The monomer–dimer gas on a three-dimensional net with coordination 4, 5, 6 and 7

The infinite net has sites A, B, C and D in each cell (r₁,r₂,r₃). The bonds are A–B, A–B(1,0,0), A–B(0,1,0), A–B(1,1,0), A–C, A–D(1,1,−1), B–C, B–D, B–D(0,0,−1), C–D, C–D(1,1,0) and their translates, where a bare letter means cell 0. Dimers cover bonds, no two sharing a site, with activity z = 1. Bound the pressure p = lim (ln Z)/N per site.

Bounds are rounded outwards (lower ones down, upper ones up). Gaps and percentages come from the printed numbers.

By Heilmann–Lieb the matching polynomial's roots are real, with squares x ≤ 4(7 − 1) = 24. So p is the mean of g(x) = ½ ln(1 + x), whose derivatives alternate in sign. By Godsil, ⟨xᵏ⟩ counts closed walks of length 2k on the tree of self-avoiding paths.

From A, the paths of 1, 2, … steps number 6, 31, 132, 584, 2573, and the closed walks of 2, 4, … steps 6, 6² + 4×6 + 3 + 4 = 67, 6³ + 2×6×31 + 4×6² + 3² + 4² + 132 = 889, then 12782 and 192677.
From B, the paths of 1, 2, … steps number 7, 31, 141, 612, 2712, and the closed walks of 2, 4, … steps 7, 7² + 4×5 + 3 + 2×4 = 80, 7³ + 2×7×31 + 4×5² + 3² + 2×4² + 141 = 1059, then 15141 and 227152.
From C, the paths of 1, 2, … steps number 4, 19, 92, 422, 1879, and the closed walks of 2, 4, … steps 4, 4² + 5 + 6 + 2×4 = 35, 4³ + 2×4×19 + 5² + 6² + 2×4² + 92 = 401, then 5260 and 74655.
From D, the paths of 1, 2, … steps number 5, 23, 107, 494, 2164, and the closed walks of 2, 4, … steps 5, 5² + 5 + 2×6 + 2×3 = 48, 5³ + 2×5×23 + 5² + 2×6² + 2×3² + 107 = 577, then 7783 and 112458.
With three rings of 3 bonds per cell, the mean first departs from that on the tree of all non-reversing paths at k = 3: 736 − 6×3/4 = 1463/2.

For k = 0, 1, …, the moments mₖ = ⟨xᵏ⟩ begin 1, 11/2, 115/2, 1463/2, 20483/2, 303471/2, 4666849/2, 73683999/2. The means of (24 − x)xᵏ begin 37/2, 149/2, 1297/2, 14629/2, 188121/2, 2616455/2.

A Gauss, Radau or Lobatto rule replaces the spectrum by a few weighted nodes with the same moments up to order K, fixing none, one or both ends of x's range as nodes. The others are the roots of a polynomial that is orthogonal under the weight which vanishes at those ends. The rule integrates a Hermite interpolant of g, whose remainder has one sign, so rules with a node at 0 give lower bounds and the others upper bounds.
K = 1: Lobatto gives (37/48) g(0) + (11/48) g(24), so p ≥ 0.368.
   Gauss gives g(11/2), so p ≤ 0.936.
K = 2: Radau gives (109/230) g(0) + (121/230) g(115/11), so p ≥ 0.641.
   Radau gives 0.9263 g(149/37) + (109/1478) g(24) ≈ 0.748 + 0.119, so p ≤ 0.867.
K = 3: Lobatto gives 0.4142 g(0) + 0.5596 g(1297/149) + (239/9116) g(24) ≈ 0 + 0.636 + 0.042, so p ≥ 0.678.
   Gauss, from the roots of 109x² − 1661x + 2868, gives 0.6881 g(1.985) + 0.31192 g(13.253) ≈ 0.3763 + 0.4144, so p ≤ 0.791.
K = 4: Radau, from the roots of 717x² − 14267x + 53794, gives 0.3077 g(0) + 0.4879 g(5.054) + 0.2044 g(14.84) ≈ 0 + 0.439 + 0.282, so p ≥ 0.721.
   Radau, from the roots of 6447x² − 87005x + 124378, gives 0.63299 g(1.6253) + 0.35755 g(11.870) + 0.009460 g(24) ≈ 0.3055 + 0.4568 + 0.0152, so p ≤ 0.778.
K = 5: Lobatto, from the roots of 62189x² − 1132027x + 3748162, gives 0.2816 g(0) + 0.4721 g(4.351) + 0.2429 g(13.85) + 0.003409 g(24) ≈ 0 + 0.396 + 0.328 + 0.005, so p ≥ 0.729.
   Gauss, from the roots of 16553x³ − 406495x² + 2417114x − 2029184, gives 0.5045 g(1.001) + 0.3519 g(7.743) + 0.1436 g(15.81) ≈ 0.175 + 0.382 + 0.203, so p ≤ 0.760.

Gaps are relative to the last row's midpoint, p ≈ 0.747, and K = 9 is skipped.
K | p ≥ | p ≤ | gap/p
6 | 0.739 | 0.756 | 2.3%
7 | 0.7414 | 0.7505 | 1.2%
8 | 0.7444 | 0.7495 | 0.68%
10 | 0.7459 | 0.7476 | 0.23%
11 | 0.74608 | 0.74705 | 0.13%
These rules and 11 exact moments took 2 s. The Mayer series begins 11/4 − 115/8 + 1463/12 − 20483/16 ≈ −1170, with growing terms. At K = 8, knowing only x ≤ 48 gives p ≤ 0.7501, and having no ceiling p ≤ 0.7505, which multiply the gap by 1.1 and 1.2.

The covered share of the sites is ρ = ⟨zx/(1 + zx)⟩. Its derivatives in x alternate too, and the rules without the top node are Padé approximants. These are the first few.
ρ ≤ 11z/(2 + 11z) ≤ 0.8462
ρ ≥ 121z/(22 + 230z) ≥ 0.4801
ρ ≤ (1199z + 5736z²)/(218 + 3322z + 5736z²) ≤ 0.7477
ρ ≥ (7887z + 74482z²)/(1434 + 28534z + 107588z²) ≥ 0.5988
ρ ≤ (182083z + 2567850z² + 4058368z³)/(33106 + 812990z + 4834228z² + 4058368z³) ≤ 0.6991
K = 11 gives 0.6603 ≤ ρ ≤ 0.6657. The Bethe approximation, which ignores rings, gives p ≈ 0.7483, and that lies 0.17% of p above the upper bound.